Glauber dynamics of the Blume–Capel model on the rectangular lattice

Every site of the rectangular lattice (each site has 2 horizontal bonds and 2 vertical bonds) has a spin +, 0 or −. A configuration's weight has a factor 3/2 per horizontal bond that is ++ or −− (its inverse if +−) and 3/5 per vertical bond that is ++ or −− (its inverse if +−). At rate 1 each site is redrawn given the rest. Bound the generator's least nonzero decay rate Δ, for all large periodic systems whose sides are multiples of 6 cells.

All bounds and ranges are rounded outwards (lower limits down, upper ones up).

Dobrushin's bound. A one-site difference between two coupled copies heals at rate 1. It spreads to a neighbour no faster than its influence, the total variation by which it changes that neighbour's law. So Δ ≥ 1 − Σ influence. Throughout, outside neighbours are treated as independent, even if shared or adjacent, which only adds cases. A site's law, as one neighbour (the partner) changes, with one row for each value of its odds, up to symmetry:
other neighbours | odds +:0:− without the partner | odds if the partner is +, 0, − | influence (decimals rounded up)
horizontal bond:
horizontal 0, vertical +− | 1:1:1 | 9:6:4, 1:1:1, 4:6:9 | 5/19
horizontal 0, vertical +0 | 9:15:25 | 81:90:100, 9:15:25, 4:10:25 | 0.2721
horizontal 0, vertical ++ | 81:225:625 | 729:1350:2500, 81:225:625, 36:150:625 | 0.2247
horizontal +, vertical −− | 625:150:36 | 625:100:16, 625:150:36, 625:225:81 | 0.1722
horizontal +, vertical 0− | 25:10:4 | 225:60:16, 25:10:4, 25:15:9 | 500/2107
horizontal +, vertical +− | 9:6:4 | 81:36:16, 9:6:4, 1:1:1 | 110/399
horizontal +, vertical +0 | 81:90:100 | 729:540:400, 81:90:100, 9:15:25 | 0.2706
horizontal +, vertical ++ | 729:1350:2500 | 6561:8100:10000, 729:1350:2500, 81:225:625 | 0.2659
vertical bond:
horizontal +−, vertical 0 | 1:1:1 | 9:15:25, 1:1:1, 25:15:9 | 16/49
horizontal +−, vertical + | 9:15:25 | 81:225:625, 9:15:25, 1:1:1 | 944/2793
horizontal +0, vertical − | 25:10:4 | 9:6:4, 25:10:4, 625:150:36 | 0.2970
horizontal +0, vertical 0 | 9:6:4 | 81:90:100, 9:6:4, 25:10:4 | 0.3422
horizontal +0, vertical + | 81:90:100 | 729:1350:2500, 81:90:100, 9:6:4 | 1536/4579
horizontal ++, vertical − | 225:60:16 | 81:36:16, 225:60:16, 625:100:16 | 64/273
horizontal ++, vertical 0 | 81:36:16 | 729:540:400, 81:36:16, 225:60:16 | 0.3108
horizontal ++, vertical + | 729:540:400 | 6561:8100:10000, 729:540:400, 81:36:16 | 0.3430
With the largest influences rounded up, 1 − (2·110/399 + 2·0.343) is about −0.24, so it fails.

Pairs. Minus the generator is a sum H of projectors hₓ = 1 − (conditional average over site x), which commute unless adjacent, so H² ≥ H + Σ{h,h′} over bonds. Also {h,h′} ≥ −c(h + h′), with c the two sites' maximal correlation given the rest. The largest distinct values:
bond | their odds without each other | joint weights | c²
horizontal | 81:90:100, 81:90:100 | [[6561,4860,3600], [4860,5400,6000], [3600,6000,10000]] | 0.0685
horizontal | 81:90:100, 1:1:1 | [[729,486,324], [540,540,540], [400,600,900]] | 0.0689
horizontal | 81:90:100, 100:90:81 | [[18225,10935,6561], [13500,12150,10935], [10000,13500,18225]] | 0.0686
horizontal | 1:1:1, 1:1:1 | [[9,6,4], [6,6,6], [4,6,9]] | 25/361
vertical | 81:90:100, 81:90:100 | [[6561,12150,22500], [12150,13500,15000], [22500,15000,10000]] | 0.106
vertical | 81:90:100, 1:1:1 | [[729,1215,2025], [1350,1350,1350], [2500,1500,900]] | 0.106
vertical | 81:90:100, 100:90:81 | [[2916,4374,6561], [5400,4860,4374], [10000,5400,2916]] | 0.105
vertical | 1:1:1, 1:1:1 | [[9,15,25], [15,15,15], [25,15,9]] | 256/2401
So c ≤ 5/19 on horizontal bonds and 16/49 on vertical bonds. Then 1 − (2·5/19 + 2·16/49) is about −0.18, so it fails.

Clusters. A semidefinite program shares the products in H² among the connected sets of k sites, so that each set's Σb{h,h′} + Σah is ≥ 0 for every boundary. Then Δ ≥ 1 − Σa, summed over the sets that contain a site.
k | shapes | boundary cases | Δ ≥ (each a constant) | Δ ≥ (each a depends on the neighbours) | unknowns in the latter | seconds
2 | 2 | 240 | fails (≈ −0.18) | fails (≈ −0.073) | 90 | 0.2

Upper bound. Δ ≤ ⟨H²⟩/⟨H⟩ for any test function. Take Σεₓuₓ, with u = 1, 0, −1 on +, 0, − and ε changing sign across vertical bonds only. With dₓ = hₓuₓ, the ratio is 1 + 2Σ_bonds Re(ε*ε′)⟨dd′⟩/Σ_sites |ε|²⟨d²⟩. Each average lies between its extremes over all boundary conditions of a surrounding patch:
patch | ⟨d²⟩ | ⟨dd′⟩ horizontal | ⟨dd′⟩ vertical | Δ ≤
8 sites (0.3 s) | 0.327 to 0.547 | −0.124 to −0.05 | 0.066 to 0.158 | 0.576
10 sites (0.7 s) | 0.343 to 0.526 | −0.119 to −0.054 | 0.072 to 0.149 | 0.521
Per cell, the last is 1 + (−2·0.054 − 2·0.072)/(0.526). So Δ ≤ 0.521, and none of these lower bounds is positive.